Young-diagram inequalities for an SU(3) strip with three sites, two pentagons and one hexagon per cell

For each n ∈ ℤ, the sites aₙ, bₙ and cₙ have three states (colours), P swaps two sites, and

H = Σₙ [P(aₙ, bₙ) + 4 [P(aₙ, bₙ₊₁) + P(bₙ, cₙ₊₁) + P(cₙ, aₙ₊₂) + P(cₙ, cₙ₊₁)]].

Bound the ground-state energy per cell, e, in exact rationals.

Bounds are rounded outwards (lower ones down, upper ones up), but values after ≈ are rounded to the nearest. The gap and percentages come from the printed bounds.

Averaged over n, let x = ⟨P(aₙ, bₙ)⟩, y = ⟨P(aₙ, bₙ₊₁)⟩, z = ⟨P(bₙ, cₙ₊₁) + P(cₙ, aₙ₊₂)⟩/2 and u = ⟨P(cₙ, cₙ₊₁)⟩, so that e = x + 4y + 8z + 4u. A block here is two groups of sites, with one coupling inside each and one between them. The sum P(A) of all swaps in a group equals Σ(column − row) over the boxes of its Young diagram, which has at most three rows and is written by row lengths. The swaps across are P(A; B) = P(A ∪ B) − P(A) − P(B), and α⊗β → γ gives the diagrams of A, B and A ∪ B. A block's lowest level, averaged over its images under the lattice's symmetries, is a linear inequality on the means, and a linear program combines these.

Single bonds give x ≥ −1, y ≥ −1, z ≥ −1 and u ≥ −1, so e ≥ −1 − 4 − 8 − 4 = −17. Such blocks of three gain nothing in x, y, z and u alone.

Blocks of four sites:
- P(a₁, a₂, c₃; b₂) is least for [21]⊗[1] → [211], at −2 − 0 = −2, so x + y + z ≥ −2 (the last optimum had −3).
- P(b₁, c₁, c₃; c₂) is least for [21]⊗[1] → [211], at −2 − 0 = −2, so z + 2u ≥ −2 (was −3).
- P(b₁, c₁, a₄; c₂) is least for [21]⊗[1] → [211], at −2 − 0 = −2, so 2z + u ≥ −2 (was −3).
Then e = (x + y + z) + 3y + (1/3)(z + 2u) + (10/3)(2z + u) ≥ −2 − 3 − 2/3 − 20/3 = −37/3 ≈ −12.3333. An optimal point is x = −1/3, y = −1, z = −2/3, u = −2/3.

Blocks of five sites:
- P(b₁, c₁, c₃, a₄; c₂) is least for [22]⊗[1] → [221], at −2 − 0 = −2, tied with [31]⊗[1] → [311], so z + u ≥ −1 (was −4/3).
Then e = (x + y + z) + 3y + (z + u) + 3(2z + u) ≥ −2 − 3 − 1 − 6 = −12. An optimal point is x = 0, y = −1, z = −1, u = 0. Such blocks of six gain nothing in x, y, z and u alone.

All two-group blocks of up to six among nine consecutive sites (ordered a₁, b₁, c₁, a₂, …), with 16 unknowns, stay at −12.

From above, take products of antisymmetrized blocks. A swap is −1 inside one, and between blocks its mean is the chance of equal colours. Periods of 1, 2, 3 and 4 cells were searched.
- Single sites, repeated every two cells: give colour 1 to a₁, a₂, colour 2 to b₁, c₁ and colour 3 to b₂, c₂. Then x = 0, y = 0, z = 0 and u = 0, so e ≤ 0.
- Pairs, repeated every two cells: antisymmetrize a₁b₂ in colours {1, 2} and c₂a₄ in colours {1, 2}; give colour 3 to b₁, c₁. Then x = (0 + 1/2)/2 = 1/4, y = (−1 + 0)/2 = −1/2, z = (3×0 − 1)/4 = −1/4 and u = 0, so e ≤ −15/4 = −3.75.
- Up to three sites, repeated every cell: antisymmetrize a₁b₂c₃ in a singlet. Then x = 1/3, y = −1, z = (−1 + 1/3)/2 = −1/3 and u = 1/3, so e ≤ −5.

Numerically, weighted clusters of 9 sites certify e ≥ −11.465 (0.3 s for the best cluster tried), and a matrix-product state of bond dimension 32 certifies e ≤ −7.242 (5 s). The gap between the rational bounds −12 and −5 is 7.00, about 54% of the best upper bound's depth below the infinite-temperature energy of 17/3.

The matrix-product state has x = 0.097, y = −0.858, z = −0.364 and u = −0.249 (uncertified).

With coupling J on the y, z and u bonds, e = x + Jy + 2Jz + Ju. The inequalities above give:

J | optimal x, y, z, u | e ≥
0 to 1 | −1, 0, −1, 0 | −1 − 2J
1 to 8 | 0, −1, −1, 0 | −3J